The spectral gap from a supersymmetric partner

(a) On the line let W = 3x³/2 − x/2 + 3/2 and H₋ = −d²/dx² + W² − W′. Its gap Δ is the slowest relaxation rate of the diffusion dX = −2W(X)dt + √2·dB. Bound Δ.
(b) As in (a), with W = 3x³/2 − x + 3/2.

Bounds are rounded outwards (lower ones down, upper ones up). Percentages come from the rounded numbers as printed.

(a) With Q = d/dx + W, H₋ = Q†Q annihilates the normalizable exp(−∫W). QQ† has the same spectrum without that zero, so Δ is the lowest level of H = QQ† = −d²/dx² + V, with V = W² + W′. Here V = 9x⁶/4 − 3x⁴/2 + 9x³/2 + 19x²/4 − 3x/2 + 7/4.

The Bakry–Émery bound Δ ≥ inf 2W′ says nothing, as 2W′ = 9x² − 1 gets down to about −1.0.

For real w(x), integrating ‖ψ′ + wψ‖² by parts gives H = A†A + U, with A = d/dx + w and U = V + w′ − w². As A†A ≥ 0, Δ ≥ inf U, and a number lies under U if the difference can be written with no negative term.

With w = kx³ + bx² + ax, U = (9/4 − k²)x⁶ − 2bkx⁵ − (2ak + b² + 3/2)x⁴ + (9/2 − 2ab)x³ + (−a² + 3k + 19/4)x² + (2b − 3/2)x + a + 7/4, and inf U is largest near a = 1.89, b = 0.935 and k = 0.567. For w = 7x³/12 + 5x²/6 + 11x/6,
  w′ = 7x²/4 + 5x/3 + 11/6 and w² = 49x⁶/144 + 35x⁵/36 + 17x⁴/6 + 55x³/18 + 121x²/36
  U = 275x⁶/144 − 35x⁵/36 − 13x⁴/3 + 13x³/9 + 113x²/36 + x/6 + 43/12
  U − 71/20 = (5/24)(x + 2/5)² + (275/144)x²(x² − 14x/55 − 6/5)² + (25/198)x²(x + 11/10)² + x²/36 ≥ 0
so Δ ≥ 71/20 = 3.55.

No orthogonality is needed for an upper bound on the partner. Take ψ = φ = e^(−4(x + 1/12)²/3), so that ψ′/φ = −8x/3 − 2/9. Averaging over the normalized φ², x is Gaussian with mean −1/12 and variance 3/16, so ⟨x⟩ = −1/12, ⟨x²⟩ = 7/36, ⟨x³⟩ = −41/864, ⟨x⁴⟩ = 1175/10368 and ⟨x⁶⟩ = 41057/373248. Then
  kinetic = ⟨64x²/9 + 32x/27 + 4/81⟩ = 112/81 − 8/81 + 4/81 = 4/3
  potential = ⟨9x⁶/4 − 3x⁴/2 + 9x³/2 + 19x²/4 − 3x/2 + 7/4⟩ = 41057/165888 − 1175/6912 − 41/192 + 133/144 + 1/8 + 7/4 = 441689/165888
and Δ ≤ 4/3 + 441689/165888 < 4.00.

So 3.55 ≤ Δ ≤ 4.00, a gap of 11% of Δ itself. Numerically (uncertified) Δ ≈ 3.929. On the same scale the lower bound misses it by 9.6%, and the upper by 1.8%.

(b) Here V = 9x⁶/4 − 3x⁴ + 9x³/2 + 11x²/2 − 3x + 5/4.

The Bakry–Émery bound Δ ≥ inf 2W′ says nothing, as 2W′ = 9x² − 2 gets down to about −2.0.

With w = ax, U = 9x⁶/4 − 3x⁴ + 9x³/2 + (11/2 − a²)x² − 3x + a + 5/4, and inf U is largest near a = 1.84. For w = 5x/3,
  w′ = 5/3 and w² = 25x²/9
  U = 9x⁶/4 − 3x⁴ + 9x³/2 + 49x²/18 − 3x + 35/12
  U − 7/3 = (x − 1/3)²[(x + 7/6)²[(9/4)(x − 5/6)² + 5301/2840] + (3/355)(x − 271/72)²] + (2/27)(x − 5/6)² ≥ 0
so Δ ≥ 7/3 > 2.33.

With w = bx² + ax, U = 9x⁶/4 − (b² + 3)x⁴ + (9/2 − 2ab)x³ + (11/2 − a²)x² + (2b − 3)x + a + 5/4, and inf U is largest near a = 1.83 and b = 1.05. For w = 7x²/8 + 15x/8,
  w′ = 7x/4 + 15/8 and w² = 49x⁴/64 + 105x³/32 + 225x²/64
  U = 9x⁶/4 − 241x⁴/64 + 39x³/32 + 127x²/64 − 5x/4 + 25/8
  U − 117/40 = (x − 1/3)²[(9/4)(x² + x/3 − 3/4)² + (7/64)(x + 16/21)² + 5939/18144] + (125/5184)(x − 61/75)² ≥ 0
so Δ ≥ 117/40 > 2.92.

With w = kx² + bx + a, U = 9x⁶/4 − (k² + 3)x⁴ + (9/2 − 2bk)x³ + (−2ak − b² + 11/2)x² + (−2ab + 2k − 3)x − a² + b + 5/4, and inf U is largest near a = −0.144, b = 1.99 and k = 1.02. For w = x² + 2x − 7/48,
  w′ = 2x + 2 and w² = x⁴ + 4x³ + 89x²/24 − 7x/12 + 49/2304
  U = 9x⁶/4 − 4x⁴ + x³/2 + 43x²/24 − 5x/12 + 7439/2304
  U − 19/6 = (x + 1)²[(9/4)(x² − x + 1/10)² + (1/20)(x − 1/2)² + 1/150] + 47/2304 ≥ 0
so Δ ≥ 19/6 > 3.16.

Take ψ = φ = e^(−5x²/4), so that ψ′/φ = −5x/2. Averaging over the normalized φ², x is Gaussian with mean 0 and variance 1/5, so ⟨x⟩ = 0, ⟨x²⟩ = 1/5, ⟨x³⟩ = 0, ⟨x⁴⟩ = 3/25 and ⟨x⁶⟩ = 3/25. Then
  kinetic = ⟨25x²/4⟩ = 5/4
  potential = ⟨9x⁶/4 − 3x⁴ + 9x³/2 + 11x²/2 − 3x + 5/4⟩ = 27/100 − 9/25 + 11/10 + 5/4 = 113/50
and Δ ≤ 5/4 + 113/50 = 351/100 = 3.51.

So 3.16 ≤ Δ ≤ 3.51, a gap of 10% of Δ itself. Numerically (uncertified) Δ ≈ 3.434. On the same scale the lower bounds 2.33, 2.92 and 3.16 miss it by 32%, 15% and 8.0%, and the upper by 2.2%.